H₅⁴⁺ as an irregular planar cluster: a two-sided bound from Temple's inequality, with the next level bounded by Sturmians

An electron moves around these fixed nuclei, with positions (x, y, z) in bohr:
  1: charge 1 at (−0.41, 0.43, 0)
  2: charge 1 at (−0.68, −0.28, 0)
  3: charge 1 at (0.01, −0.42, 0)
  4: charge 1 at (0.27, 0.42, 0)
  5: charge 1 at (0.82, −0.15, 0)
E is the ground-state energy. In atomic units, without the constant repulsion between the nuclei, H = −∇²/2 + V, where V is the sum over the nuclei of −(charge)/(distance from the nucleus). Write Δ for ∇².
A variational calculation with many Gaussians gives E ≈ −5.025 (computed). It guides the search, but the proof does not rely on it. The task is to bound E from both sides, without a basis set. Proved bounds are rounded outwards at each step, and the window comes from the printed bounds.

Let E₁ be the next level among states that are even in z, as the lowest one is. On these states (H − E)(H − E₁) ≥ 0, as no level lies between. For a trial state with mean ⟨H⟩ < E₁ and variance σ² = ⟨H²⟩ − ⟨H⟩², that gives
  ⟨H⟩ − σ²/(E₁ − ⟨H⟩) ≤ E ≤ ⟨H⟩ (Temple's inequality).
E₁ may be replaced by a proved lower bound that is still above ⟨H⟩, but not by a variational estimate, which is too high. So first bound E₁ from below.

Let T = (k² − ∇²)/2. By the Birman–Schwinger principle, H has as many levels below −k²/2 as −kT⁻¹V has eigenvalues above k. For one nucleus of charge Z, that operator's eigenvalues are Z/n, and its eigenfunctions are the Sturmians of shell n, which are hydrogen-like orbitals that all have the exponent k. Keep the shells n ≤ N on each nucleus, and raise its other eigenvalues to Z/(N + 1). In the inner product ⟨f|T|g⟩, that gives
  −kT⁻¹V ≤ C + F,
where the number C is the sum of Z/(N + 1) over the nuclei, and F is the sum of Z(1/n − 1/(N + 1)) times the projection on each shell that is kept. F has finite rank, so its eigenvalues are those of a small matrix of the Sturmians' overlaps. These are polynomials times exponentials, such as (1 + kR) exp(−kR) for two 1s Sturmians a distance R apart. If C plus F's second largest eigenvalue on these states is at most k, then E₁ ≥ −k²/2. Here are the smallest such k, rounded up, as shells are added:
  N | size of the matrix | C | k | F's two largest eigenvalues | −k²/2, rounded down
  1 | 5 | 2.500 | 3.03 | 0.991, 0.524 | −4.60
  2 | 20 | 1.667 | 2.59 | 1.816, 0.920 | −3.36
  3 | 50 | 1.250 | 2.52 | 2.249, 1.263 | −3.18
At k = 2.52, the condition was verified in interval arithmetic, which proves E₁ ≥ −3.18.

Terms that are alike share a coefficient, and are written as sums:
  Σ is over all the nuclei
  Σ_A is over nucleus 1
  Σ_B is over nucleus 2
  Σ_D is over nucleus 4
  Σ_F is over nucleus 5
  Σ_K is over the pair (1, 4), 0.68 apart
  Σ_L is over the pair (2, 3), 0.70 apart
  Σ_M is over the pair (1, 2), 0.76 apart
  Σ_N is over the pair (4, 5), 0.79 apart
  Σ_O is over the pair (3, 5), 0.85 apart
  Σ_P is over the pair (3, 4), 0.88 apart
  Σ_U is over the triple (1, 3, 4)
Inside a sum, a, b and d are the electron's distances from the first, second and third nucleus. So |∇a| = 1 and Δa = 2/a, and c = ∇a·∇b is the cosine of the angle between the directions to the two nuclei. Also r² = x² + y² + z².

Now take ψ = P, with P a combination of Slater-like functions, so that Hψ = VP − ΔP/2. The variance is the mean square of Hψ/ψ − ⟨H⟩, the deviation of the local energy. The tables of regions show where that is large, but do not steer the search. Each round scans a fixed list of functions, with exponents and constants sized from the variational calculation, skipping any that are nearly combinations of those in use. Of the candidates that do not raise ⟨H⟩ too far, it keeps the one that gives the least σ². The others shown are sampled afterwards, favouring a low σ² or ⟨H⟩ but leaving out near-ties with the one kept. These rounds are only computed, and the last state is then treated rigorously.

Using the computed E, draw an exponent at random near 0.9√(−2E), and round it. Start with equal orbitals on all the nuclei, P = Σ(exp(−3a)).
Then ⟨H⟩ ≈ −4.75 and σ² ≈ 10. Temple's correction is about 10/1.6 ≈ 6.3.

Round 1. The variance comes from these regions:
  region | probability | share of σ² | mean deviation there
  within 0.2 of nucleus 1 | 2% | 16% | 6
  within 0.2 of nucleus 2 | 2% | 18% | 7
  within 0.2 of nucleus 3 | 2% | 15% | 5
  within 0.2 of nucleus 4 | 2% | 16% | 5
  within 0.2 of nucleus 5 | 2% | 21% | 8
  in between | 86% | 14% | −0.6
  over 1 from every nucleus | 4% | under 0.5% | −0.7
Some of the candidates have these Laplacians:
  f = Σ_N((a + b) exp(−1.5a − 1.5b)), Δf = Σ_N((2/a + 2/b − 12 − 3a/b − 3b/a + 4.5a + 4.5b − 6c + 4.5ac + 4.5bc) exp(−1.5a − 1.5b)).
  f = Σ_P(exp(−3b)/(0.5 + a)), Δf = Σ_P((−6/(b(0.5 + a)) + 9/(0.5 + a) − 2/(a(0.5 + a)²) + 6c/(0.5 + a)² + 2/(0.5 + a)³) exp(−3b)).
  f = y² exp(−3√(1 + r²))/(1 + r²), Δf = (2/(1 + r²) − 21y²/((1 + r²)√(1 + r²)) − 14y²/(1 + r²)² + 9r²y²/(1 + r²)² + 15r²y²/((1 + r²)²√(1 + r²)) + 8r²y²/(1 + r²)³) exp(−3√(1 + r²)).
  f = exp(−4√(1 + r²)), Δf = (16r²/(1 + r²) + 4r²/((1 + r²)√(1 + r²)) − 12/√(1 + r²)) exp(−4√(1 + r²)).
With the coefficients that minimize σ² for each of the 90 candidates, the results include:
  function | its coefficient | ⟨H⟩ | σ²
  Σ_N((a + b) exp(−1.5a − 1.5b)) | 9.0 | −4.601 | 1.23
  Σ_P(exp(−3b)/(0.5 + a)) | no gain (meaning under about 1%)
  y² exp(−3√(1 + r²))/(1 + r²) | 98 | −4.176 | 6.52
  exp(−4√(1 + r²)) | 130 | −4.988 | 0.376
Keep exp(−4√(1 + r²)). Rounded, P = Σ(exp(−3a)) + 130 exp(−4√(1 + r²)).
Then ⟨H⟩ ≈ −4.99 and σ² ≈ 0.38. Temple's correction is about 0.38/1.8 ≈ 0.21.

Round 2. The variance comes from these regions:
  region | probability | share of σ² | mean deviation there
  within 0.2 of nucleus 1 | 1% | 3% | −0.2
  within 0.2 of nucleus 2 | 1% | 9% | 0.5
  within 0.2 of nucleus 3 | 2% | 1% | −0.34
  within 0.2 of nucleus 4 | 2% | 1% | −0.34
  within 0.2 of nucleus 5 | 1% | 20% | 1.6
  in between | 90% | 60% | within ±0.05
  over 1 from every nucleus | 3% | 6% | −0.8
Some of the candidates have these Laplacians:
  f = x² exp(−3√(1 + r²))/(1 + r²), Δf = (2/(1 + r²) − 21x²/((1 + r²)√(1 + r²)) − 14x²/(1 + r²)² + 9r²x²/(1 + r²)² + 15r²x²/((1 + r²)²√(1 + r²)) + 8r²x²/(1 + r²)³) exp(−3√(1 + r²)).
  f = Σ_A(exp(−3a)/(2 + a)), Δf = Σ_A((−6/(a(2 + a)) + 9/(2 + a) − 2/(a(2 + a)²) + 6/(2 + a)² + 2/(2 + a)³) exp(−3a)).
  f = Σ_M((a + b) exp(−1.5a − 1.5b)), Δf = Σ_M((2/a + 2/b − 12 − 3a/b − 3b/a + 4.5a + 4.5b − 6c + 4.5ac + 4.5bc) exp(−1.5a − 1.5b)).
  f = Σ_L((b − a) exp(−3b)), Δf = Σ_L((−2/a + 2/b − 12 + 6a/b − 9a + 9b + 6c) exp(−3b)).
  f = Σ_L(ab exp(−1.5a − 1.5b)), Δf = Σ_L((2a/b + 2b/a − 6a − 6b + 2c + 4.5ab − 3ac − 3bc + 4.5abc) exp(−1.5a − 1.5b)).
  f = Σ_N(exp(−3a)/(0.5 + b)), Δf = Σ_N((−6/(a(0.5 + b)) + 9/(0.5 + b) − 2/(b(0.5 + b)²) + 6c/(0.5 + b)² + 2/(0.5 + b)³) exp(−3a)).
With the coefficients that minimize σ² for each of the 89 candidates, the results include:
  function | its coefficient | ⟨H⟩ | σ²
  x² exp(−3√(1 + r²))/(1 + r²) | 36 | −5.001 | 0.216
  Σ_A(exp(−3a)/(2 + a)) | no gain
  Σ_M((a + b) exp(−1.5a − 1.5b)) | 2.1 | −5.006 | 0.251
  Σ_L((b − a) exp(−3b)) | −0.12 | −4.986 | 0.370
  Σ_L(ab exp(−1.5a − 1.5b)) | 2.1 | −5.008 | 0.292
  Σ_N(exp(−3a)/(0.5 + b)) | 0.16 | −4.987 | 0.370
Keep x² exp(−3√(1 + r²))/(1 + r²). Rounded, P = Σ(exp(−3a)) + 130 exp(−4√(1 + r²)) + 40x² exp(−3√(1 + r²))/(1 + r²).
Then ⟨H⟩ ≈ −5.00 and σ² ≈ 0.22. Temple's correction is about 0.22/1.8 ≈ 0.12.

Round 3. The variance comes from these regions:
  region | probability | share of σ² | mean deviation there
  within 0.2 of nucleus 1 | 1% | 3% | −0.3
  within 0.2 of nucleus 2 | 1% | 6% | 0.4
  within 0.2 of nucleus 3 | 2% | 6% | −0.8
  within 0.2 of nucleus 4 | 1% | 3% | −0.6
  within 0.2 of nucleus 5 | 1% | 17% | 1.2
  in between | 90% | 56% | 0.04
  over 1 from every nucleus | 4% | 9% | −0.6
Some of the candidates have these Laplacians:
  f = Σ_O(exp(−2a − 2b)), Δf = Σ_O((−4/a − 4/b + 8 + 8c) exp(−2a − 2b)).
  f = Σ_B(a exp(−3a)), Δf = Σ_B((2/a − 12 + 9a) exp(−3a)).
  f = y² exp(−3√(0.5 + r²))/(0.5 + r²), Δf = (2/(0.5 + r²) − 21y²/((0.5 + r²)√(0.5 + r²)) − 14y²/(0.5 + r²)² + 9r²y²/(0.5 + r²)² + 15r²y²/((0.5 + r²)²√(0.5 + r²)) + 8r²y²/(0.5 + r²)³) exp(−3√(0.5 + r²)).
With the coefficients that minimize σ² for each of the 88 candidates, the results include:
  function | its coefficient | ⟨H⟩ | σ²
  Σ_U(exp(−a − b − d)) | 4.5 | −5.004 | 0.149
  Σ_O(exp(−2a − 2b)) | no gain
  Σ_U(abd exp(−a − b − d)) | 0.99 | −5.008 | 0.196
  Σ_B(a exp(−3a)) | 0.65 | −5.005 | 0.195
  y² exp(−3√(1 + r²))/(1 + r²) | 27 | −5.016 | 0.123
  y² exp(−3√(0.5 + r²))/(0.5 + r²) | 9.8 | −5.015 | 0.112
Keep y² exp(−3√(0.5 + r²))/(0.5 + r²). Rounded, P = Σ(exp(−3a)) + 140 exp(−4√(1 + r²)) + 40x² exp(−3√(1 + r²))/(1 + r²) + 10y² exp(−3√(0.5 + r²))/(0.5 + r²).
Then ⟨H⟩ ≈ −5.016 and σ² ≈ 0.11. Temple's correction is about 0.11/1.8 ≈ 0.061.

Round 4. The variance comes from these regions:
  region | probability | share of σ² | mean deviation there
  within 0.2 of nucleus 1 | 1% | 5% | −0.5
  within 0.2 of nucleus 2 | 1% | 6% | within ±0.05
  within 0.2 of nucleus 3 | 2% | 13% | −0.6
  within 0.2 of nucleus 4 | 2% | 9% | −0.6
  within 0.2 of nucleus 5 | 1% | 20% | 0.9
  in between | 89% | 33% | 0.05
  over 1 from every nucleus | 4% | 14% | −0.5
Some of the candidates have these Laplacians:
  f = Σ_O(a exp(−3b)), Δf = Σ_O((2/a − 6a/b + 9a − 6c) exp(−3b)).
  f = Σ_N(exp(−3a − 1.5b)), Δf = Σ_N((−6/a − 3/b + 11.25 + 9c) exp(−3a − 1.5b)).
  f = Σ_D(a exp(−10a)), Δf = Σ_D((2/a − 40 + 100a) exp(−10a)).
  f = Σ_O(exp(−3b)/(0.5 + a)), Δf = Σ_O((−6/(b(0.5 + a)) + 9/(0.5 + a) − 2/(a(0.5 + a)²) + 6c/(0.5 + a)² + 2/(0.5 + a)³) exp(−3b)).
With the coefficients that minimize σ² for each of the 87 candidates, the results include:
  function | its coefficient | ⟨H⟩ | σ²
  Σ_O(a exp(−3b)) | −0.33 | −5.017 | 0.0842
  Σ_N(exp(−3a − 1.5b)) | 0.43 | −5.015 | 0.107
  Σ_D(a exp(−10a)) | no gain
  Σ_U(exp(−a − b − d)) | 3.9 | −5.017 | 0.0678
  Σ_O(exp(−3b)/(0.5 + a)) | −0.38 | −5.018 | 0.0880
Keep Σ_U(exp(−a − b − d)). Rounded, P = Σ(exp(−3a)) + 120 exp(−4√(1 + r²)) + 50x² exp(−3√(1 + r²))/(1 + r²) + 10y² exp(−3√(0.5 + r²))/(0.5 + r²) + 4 Σ_U(exp(−a − b − d)).
Then ⟨H⟩ ≈ −5.017 and σ² ≈ 0.068. Temple's correction is about 0.068/1.8 ≈ 0.038.

Round 5. The variance comes from these regions:
  region | probability | share of σ² | mean deviation there
  within 0.2 of nucleus 1 | 1% | 2% | 0.05
  within 0.2 of nucleus 2 | 1% | 7% | −0.5
  within 0.2 of nucleus 3 | 2% | 5% | −0.33
  within 0.2 of nucleus 4 | 2% | 1% | −0.07
  within 0.2 of nucleus 5 | 1% | 14% | 0.4
  in between | 89% | 51% | 0.03
  over 1 from every nucleus | 4% | 20% | −0.4
Some of the candidates have these Laplacians:
  f = Σ_F(a² exp(−3a)), Δf = Σ_F((6 − 18a + 9a²) exp(−3a)).
  f = Σ_N((b² − a²) exp(−10b)), Δf = Σ_N((20a²/b − 60b − 100a² + 40ac + 100b²) exp(−10b)).
  f = z² exp(−3√(1 + r²))/(1 + r²), Δf = (2/(1 + r²) − 21z²/((1 + r²)√(1 + r²)) − 14z²/(1 + r²)² + 9r²z²/(1 + r²)² + 15r²z²/((1 + r²)²√(1 + r²)) + 8r²z²/(1 + r²)³) exp(−3√(1 + r²)).
  f = z² exp(−4√(1 + r²)), Δf = (2 + 16r²z²/(1 + r²) + 4r²z²/((1 + r²)√(1 + r²)) − 28z²/√(1 + r²)) exp(−4√(1 + r²)).
With the coefficients that minimize σ² for each of the 86 candidates, the results include:
  function | its coefficient | ⟨H⟩ | σ²
  Σ_F(a² exp(−3a)) | 0.52 | −5.017 | 0.0647
  Σ_N((b² − a²) exp(−10b)) | 0.14 | −5.018 | 0.0576
  z² exp(−3√(1 + r²))/(1 + r²) | 11 | −5.019 | 0.0557
  z² exp(−4√(1 + r²)) | 27 | −5.020 | 0.0527
Keep z² exp(−4√(1 + r²)). Rounded, P = Σ(exp(−3a)) + 120 exp(−4√(1 + r²)) + 50x² exp(−3√(1 + r²))/(1 + r²) + 10y² exp(−3√(0.5 + r²))/(0.5 + r²) + 4 Σ_U(exp(−a − b − d)) + 27z² exp(−4√(1 + r²)).
Then ⟨H⟩ ≈ −5.020 and σ² ≈ 0.054. Temple's correction is about 0.054/1.8 ≈ 0.030.

Round 6. The variance comes from these regions:
  region | probability | share of σ² | mean deviation there
  within 0.2 of nucleus 1 | 1% | 2% | −0.03
  within 0.2 of nucleus 2 | 1% | 10% | −0.5
  within 0.2 of nucleus 3 | 1% | 8% | −0.4
  within 0.2 of nucleus 4 | 2% | 2% | −0.16
  within 0.2 of nucleus 5 | 1% | 16% | 0.3
  in between | 89% | 55% | 0.02
  over 1 from every nucleus | 5% | 7% | −0.19
Some of the candidates have these Laplacians:
  f = Σ_O(b² exp(−3a)), Δf = Σ_O((6 − 6b²/a + 9b² − 12bc) exp(−3a)).
  f = Σ_A(a exp(−3a)), Δf = Σ_A((2/a − 12 + 9a) exp(−3a)).
  f = Σ_L(exp(−2.4a − 0.6b)), Δf = Σ_L((−4.8/a − 1.2/b + 0.36(17 + 8c)) exp(−2.4a − 0.6b)).
  f = Σ_O((b² − a²) exp(−4b)), Δf = Σ_O((8a²/b − 24b − 16a² + 16ac + 16b²) exp(−4b)).
  f = Σ_B(exp(−3a)/(0.5 + a)), Δf = Σ_B((−6/(a(0.5 + a)) + 9/(0.5 + a) − 2/(a(0.5 + a)²) + 6/(0.5 + a)² + 2/(0.5 + a)³) exp(−3a)).
With the coefficients that minimize σ² for each of the 85 candidates, the results include:
  function | its coefficient | ⟨H⟩ | σ²
  Σ_O(b² exp(−3a)) | 0.22 | −5.0216 | 0.0467
  Σ_A(a exp(−3a)) | no gain
  Σ_L(exp(−2.4a − 0.6b)) | 0.38 | −5.0210 | 0.0469
  Σ_O((b² − a²) exp(−4b)) | 0.22 | −5.0213 | 0.0420
  Σ_B(exp(−3a)/(0.5 + a)) | no gain
Keep Σ_O((b² − a²) exp(−4b)). Rounded, P = Σ(exp(−3a)) + 110 exp(−4√(1 + r²)) + 47x² exp(−3√(1 + r²))/(1 + r²) + 10y² exp(−3√(0.5 + r²))/(0.5 + r²) + 3.4 Σ_U(exp(−a − b − d)) + 20z² exp(−4√(1 + r²)) + 0.22 Σ_O((b² − a²) exp(−4b)).
Then ⟨H⟩ ≈ −5.021 and σ² ≈ 0.043. Temple's correction is about 0.043/1.8 ≈ 0.024.

Round 7. The variance comes from these regions:
  region | probability | share of σ² | mean deviation there
  within 0.2 of nucleus 1 | 1% | 6% | 0.12
  within 0.2 of nucleus 2 | 1% | 13% | −0.2
  within 0.2 of nucleus 3 | 2% | 4% | −0.26
  within 0.2 of nucleus 4 | 2% | 1% | within ±0.005
  within 0.2 of nucleus 5 | 1% | 3% | −0.13
  in between | 89% | 61% | 0.02
  over 1 from every nucleus | 4% | 12% | −0.23
Some of the candidates have these Laplacians:
  f = Σ_M(a exp(−3b)), Δf = Σ_M((2/a − 6a/b + 9a − 6c) exp(−3b)).
  f = Σ_O(exp(−3a)/(0.5 + b)), Δf = Σ_O((−6/(a(0.5 + b)) + 9/(0.5 + b) − 2/(b(0.5 + b)²) + 6c/(0.5 + b)² + 2/(0.5 + b)³) exp(−3a)).
  f = Σ_O((a² − b²) exp(−4a)), Δf = Σ_O((−24a + 8b²/a + 16a² − 16b² + 16bc) exp(−4a)).
  f = Σ_P(exp(−2.4a − 0.6b)), Δf = Σ_P((−4.8/a − 1.2/b + 0.36(17 + 8c)) exp(−2.4a − 0.6b)).
  f = Σ_K(exp(−1.5a − 1.5b)/(a + b)), Δf = Σ_K((−3/(a(a + b)) − 3/(b(a + b)) + 4.5(1 + c)/(a + b) − 2/(a(a + b)²) − 2/(b(a + b)²) + 6(1 + c)/(a + b)² + 4(1 + c)/(a + b)³) exp(−1.5a − 1.5b)).
With the coefficients that minimize σ² for each of the 84 candidates, the results include:
  function | its coefficient | ⟨H⟩ | σ²
  Σ_M(a exp(−3b)) | −0.10 | −5.0211 | 0.0408
  Σ_O(exp(−3a)/(0.5 + b)) | 0.12 | −5.0214 | 0.0403
  Σ_O((a² − b²) exp(−4a)) | −0.12 | −5.0218 | 0.0388
  Σ_P(exp(−2.4a − 0.6b)) | 0.24 | −5.0215 | 0.0393
  Σ_O(b² exp(−3a)) | 0.20 | −5.0226 | 0.0362
  Σ_K(exp(−1.5a − 1.5b)/(a + b)) | −0.22 | −5.0217 | 0.0376
Keep Σ_O(b² exp(−3a)). Rounded, P = Σ(exp(−3a)) + 120 exp(−4√(1 + r²)) + 46x² exp(−3√(1 + r²))/(1 + r²) + 9y² exp(−3√(0.5 + r²))/(0.5 + r²) + 3 Σ_U(exp(−a − b − d)) + 20z² exp(−4√(1 + r²)) + 0.2 Σ_O((b² − a²) exp(−4b)) + 0.2 Σ_O(b² exp(−3a)).
Then ⟨H⟩ ≈ −5.022 and σ² ≈ 0.037. Temple's correction is about 0.037/1.8 ≈ 0.021.
One more round still finds a gain, but only seven rounds were planned, so stop here.

For the last state kept, integration with interval arithmetic on boxes, with separate bounds at the nuclei and far away, gives −5.0233 ≤ ⟨H⟩ ≤ −5.0216 and σ² ≤ 0.0372. Temple's correction is at most 0.0372/1.84 ≤ 0.0203, which proves −5.0436 ≤ E ≤ −5.0216, a window of 0.022.